Bounds on the strength of the ²A₁ → ²B₁ line of CP

CP has a bond of 1.55 Å, with z pointing from C to P. Ĥ is the Coulomb Hamiltonian of 9 electrons (12 more are frozen) in 8 orbitals: 5σ² 6σ² 2π⁴ 7σ¹ of Hartree–Fock (ROHF) in cc-pVTZ, and the 3 virtual combinations closest to the STO-3G space. Its rounded integrals define a finite-basis problem, not the continuum one. Energies are in mEh, with totals counted from E(ROHF) = −378.477 Eh. The spin-averaged Fock levels are 5σ −960 (53% on C), 6σ −558 (83% on P), 2π −394, 7σ −250 (90% on C), 3π 186 and 8σ 655 (61% on P). Percentages are uncertified weights of orbitals on atoms and, below, of vectors in excitations i → a of the ROHF determinant (only the largest are listed). The active orbitals are then relaxed to minimize the mean energy of the two states below (CASSCF), and keep their names.

ψ₀ is the lowest of 616 ²A₁ states and ψ₁ the lowest of 588 ²B₁ states (in C₂v), ω above it. In the full point group, either may be one component of a degenerate level. Bound T = |⟨ψ₁|Σx|ψ₀⟩|, with the sum over electrons, in bohr, and this component's oscillator strength f = ⅔ωT² (ω in Eh), given sharp floors under the next level of each symmetry. The trial pairs φ₀, φ₁ start from the determinant with ROHF's occupations and its best combination of single excitations (rank 0/1), and are improved by configuration interaction up to the given excitation ranks. Bounds are rounded outwards. Widths are taken from the printed bounds; other table entries, intermediate steps and diagnostics use unrounded values.

As an exception, the bounds on f come from the printed ones on T and ω. The sines s₀ and s₁ and the margin e are rounded up, and the percentage after “at least” down.

ψ₁ is 88% 2π → 7σ. The second levels, rounded down and proved by untimed Cholesky factorizations, are β = 45 for ²A₁ (53% 6σ → 7σ) and 124 for ²B₁ (65% 7σ → 3π). Filling the highest eigenvalues of x in these orbitals, 1.2, 0.87, 0, 0 and 0, with 9 electrons gives ‖Σx‖ ≤ 4.2.

A trial state with mean energy E and spread σ is within an angle tan θ ≤ σ/(β − E) of its target; call the resulting sines s₀ and s₁. Let t = |⟨φ₁|Σx|φ₀⟩|, and let Δ_j = √(‖Σx φ_j‖² − t²) be the size of whatever else the operator makes of φ_j. Splitting each ψ along and across its φ, Cauchy–Schwarz puts T within e = s₁Δ₀ + s₀Δ₁ + s₀s₁‖Σx‖ of t cos θ₀ cos θ₁.

At rank 5/6, tan θ₀ ≤ 20.43/(45 + 118.26) and tan θ₁ ≤ 1.311/(124 + 66.97), so s₀ = 0.125 and s₁ = 0.00687. There t = 0.2665, Δ₀ = 1.31 (75% 6σ → 3π and 7.5% 2π → 8σ) and Δ₁ = 1.53 (48% 6σ 2π → 7σ 3π and 28% 5σ → 7σ). So e = 0.00687×1.31 + 0.125×1.53 + 0.125×0.00687×4.2 ≈ 0.21, and T lies between 0.9922×0.2665 − e and 0.2665 + e, in [0.06, 0.47]. Temple's corrections σ²/(β − E) are 2.56 and 0.00901, which put ω in [51.2, 53.9] about E₁ − E₀ = 51.29.
trial pair | dimensions | ms | t | Δ₀ | Δ₁ | s₀ | s₁ | T | ω | f
rank 0/1 | 1/8 | 0.3 | 0.2597 | 1.41 | 1.71 | 0.995 | 0.970 | [0, 7.4] | [−1365, 3801] | ≤ 140
rank 2/3 | 79/246 | 5 | 0.2648 | 1.33 | 1.54 | 0.713 | 0.525 | [0, 3.7] | [−24, 201] | ≤ 1.9
rank 3/4 | 258/458 | 18 | 0.2568 | 1.32 | 1.53 | 0.649 | 0.258 | [0, 2.3] | [29, 156] | [0, 0.56]
rank 4/5 | 478/566 | 51 | 0.2653 | 1.31 | 1.53 | 0.206 | 0.0740 | [0, 0.74] | [49.9, 58.3] | [0, 0.022]
rank 5/6 | 588/587 | 69 | 0.2665 | 1.31 | 1.53 | 0.125 | 0.00687 | [0.06, 0.47] | [51.2, 53.9] | [0.0001, 0.0080]
rank 6/7 | 614/588 | 74 | 0.2668 | 1.31 | 1.53 | 0.00796 | <10⁻⁷ | [0.254, 0.279] | [51.441, 51.453] | [0.00221, 0.00268]

At rank 5/6, 94% of e comes from the lower state's angle alone; the upper state is 191 below its β, and the lower one 163. At rank 6/7, where one trial state is all but exact, T's interval, of first order in the errors, is 9.4% of its middle wide, while ω's, of second order, is 0.023%. This space has no diffuse or outer correlating orbitals, so the real line can lie far from the model's. The starting pair gives f = 0.00133, at least 39% too low.

Varying C–P, with new orbitals, rank 6/7 gives (omitting any geometry where the exact T or ω is too small, or ψ₁ is far from the starting φ₁):
C–P | upper state | s₀ | s₁ | T | ω
1.30 Å | 91% 2π → 7σ | 0.00169 | <10⁻⁷ | [0.3067, 0.3119] | [104.774, 104.776]
1.55 Å | 88% 2π → 7σ | 0.00796 | <10⁻⁷ | [0.254, 0.279] | [51.441, 51.453]
1.80 Å | 84% 2π → 7σ | 0.0171 | <10⁻⁷ | [0.186, 0.240] | [18.942, 18.979]

So T falls at each step from 1.30 Å to 1.80 Å. The energy ω falls at each step from 1.30 Å to 1.80 Å.